Three particles on a line with contact forces, of masses 3, 3 and 1

In the 1D continuum (ħ = 1), three particles with masses 3, 3 and 1 have
H = p₁²/6 + p₂²/6 + p₃²/2 − 3δ(x₁₂) − 3δ(x₁₃) − δ(x₂₃).
E is the bottom of the spectrum at zero total momentum, with no exchange symmetry imposed. Here xᵢⱼ = xᵢ − xⱼ.

Final and intermediate bounds are rounded outwards (lower ones down, upper ones up). Percentage gaps come from the printed bounds.

1. Pairs. If the momentum k is conjugate to a separation x, the lowest level of ak² − gδ(x) is −g²/(4a). A sum of such terms is at least the sum of their minima, and repulsions can be dropped. If each particle splits its kinetic energy equally among its pairs, they get a = 1/6, 1/3, 1/3, and E ≥ −(9/(1/6) + 9/(1/3) + 1/(1/3))/4 = −21.

2. Better shares. Each of these momenta is conjugate to its pair's separation, and is squared using p₁ + p₂ + p₃ = 0:
k₁₂ = 0.4p₁ − 0.6p₂, k₁₂² = 0.4p₁² + 0.6p₂² − 0.24p₃²
k₁₃ = 0.14p₁ − 0.86p₃, k₁₃² = 0.14p₁² − 0.1204p₂² + 0.86p₃²
k₂₃ = p₂/4 − 3p₃/4, k₂₃² = −3p₁²/16 + p₂²/4 + 3p₃²/4
The kinetic energy is at least 0.312k₁₂² + 0.521k₁₃² + 0.168k₂₃², term by term:
p₁²: 0.4·0.312 + 0.14·0.521 − (3/16)·0.168 ≤ 1/6
p₂²: 0.6·0.312 − 0.1204·0.521 + (1/4)·0.168 ≤ 1/6
p₃²: −0.24·0.312 + 0.86·0.521 + (3/4)·0.168 ≤ 1/2
So E ≥ −(9/0.312 + 9/0.521 + 1/0.168)/4 ≥ −13.02.

3. Local energy. The kinks of ψ = exp(−(3/4)(6|x₁₂| + 3|x₁₃| + |x₂₃|)) cancel every δ. With the particles in a given order, ψ decays along each gap at a rate that sums the coefficients across it. Let Q = Σ (change of rate at a particle)²/(its mass). With rates in units of 3/4, Hψ/ψ = −(9/32)Q. Up to symmetry the orders are
123: rates 9, 4; Q = 9²/3 + 5²/3 + 4² = 154/3
132: rates 9, 7; Q = 9²/3 + 2² + 7²/3 = 142/3
213: rates 7, 4; Q = 7²/3 + 3²/3 + 4² = 106/3
By Barta's inequality the worst order, 123, gives E ≥ −(9/32)·(154/3) = −231/16 ≥ −14.44.

4. The same ψ as a trial state. An order's weight is its relative multiplicity (1 unless marked) over the product of its rates:
Σ weights = 1/36 + 1/63 + 1/28 = 5/63 ≤ 0.079366,
Σ weights·Q = (154/3)/36 + (142/3)/63 + (106/3)/28 = 650/189 ≥ 3.4391,
so E ≤ −(9/32)·3.4391/0.079366 ≤ −12.18.

Result: −13.02 ≤ E ≤ −12.18. Relative to the trial state's total binding, 12.18, the gaps are 72.4% (equal shares), 6.9% (tuned shares) and 18.6% (local energy). Orders equivalent to 123 hold 35.0% of ψ², and those equivalent to 213, with the largest weight, hold 45.0%.

The same argument bounds each pair of fragments. Their largest Q add up to one of these values, each shown for one split:
23 and 1: 1²/3 + 1² = 4/3
13 and 2: 3²/3 + 3² = 12
12 and 3: 6²/3 + 6²/3 = 24
So the break-up threshold is at least −(9/32)·24 = −6.75, and the cluster is bound by at least 5.43.

Second case. Three particles with masses 3, 1 and 3 have
H = p₁²/6 + p₂²/2 + p₃²/6 − 2δ(x₁₂) − 6δ(x₁₃) − δ(x₂₃).

1. Pairs. If each particle splits its kinetic energy equally among its pairs, they get a = 1/3, 1/6, 1/3, and E ≥ −(4/(1/3) + 36/(1/6) + 1/(1/3))/4 = −57.75.

2. Better shares. Each of these momenta is conjugate to its pair's separation, and is squared using p₁ + p₂ + p₃ = 0:
k₁₂ = p₁/25 − 0.96p₂, k₁₂² = p₁²/25 + 0.96p₂² − 0.0384p₃²
k₁₃ = p₁/2 − p₃/2, k₁₃² = p₁²/2 − p₂²/4 + p₃²/2
k₂₃ = 0.92p₂ − 0.08p₃, k₂₃² = −0.0736p₁² + 0.92p₂² + 0.08p₃²
The kinetic energy is at least 0.408k₁₂² + 0.331k₁₃² + 0.207k₂₃², term by term:
p₁²: 0.04·0.408 + (1/2)·0.331 − 0.0736·0.207 ≤ 1/6
p₂²: 0.96·0.408 − (1/4)·0.331 + 0.92·0.207 ≤ 1/2
p₃²: −0.0384·0.408 + (1/2)·0.331 + 0.08·0.207 ≤ 1/6
So E ≥ −(4/0.408 + 36/0.331 + 1/0.207)/4 ≥ −30.85.

3. Local energy. The kinks of ψ = exp(−(3/4)(2|x₁₂| + 12|x₁₃| + |x₂₃|)) cancel every δ. With rates in units of 3/4, Hψ/ψ = −(9/32)Q. Up to symmetry the orders are
123: rates 14, 13; Q = 14²/3 + 1² + 13²/3 = 368/3
132: rates 14, 3; Q = 14²/3 + 11²/3 + 3² = 344/3
213: rates 3, 13; Q = 3² + 10²/3 + 13²/3 = 296/3
By Barta's inequality the worst order, 123, gives E ≥ −(9/32)·(368/3) = −34.5.

4. The same ψ as a trial state.
Σ weights = 1/182 + 1/42 + 1/39 = 5/91 ≤ 0.054946,
Σ weights·Q = (368/3)/182 + (344/3)/42 + (296/3)/39 = 540/91 ≥ 5.9340,
so E ≤ −(9/32)·5.9340/0.054946 ≤ −30.37.

Result: −30.85 ≤ E ≤ −30.37. Relative to the trial state's total binding, 30.37, the gaps are 90.2% (equal shares), 1.6% (tuned shares) and 13.6% (local energy). Orders equivalent to 123 hold 10.0% of ψ², and those equivalent to 213, with the largest weight, hold 46.7%.

The same argument bounds each pair of fragments. Their largest Q add up to one of these values, each shown for one split:
23 and 1: 1² + 1²/3 = 4/3
13 and 2: 12²/3 + 12²/3 = 96
12 and 3: 2²/3 + 2² = 16/3
So the break-up threshold is at least −(9/32)·96 = −27, and the cluster is bound by at least 3.37.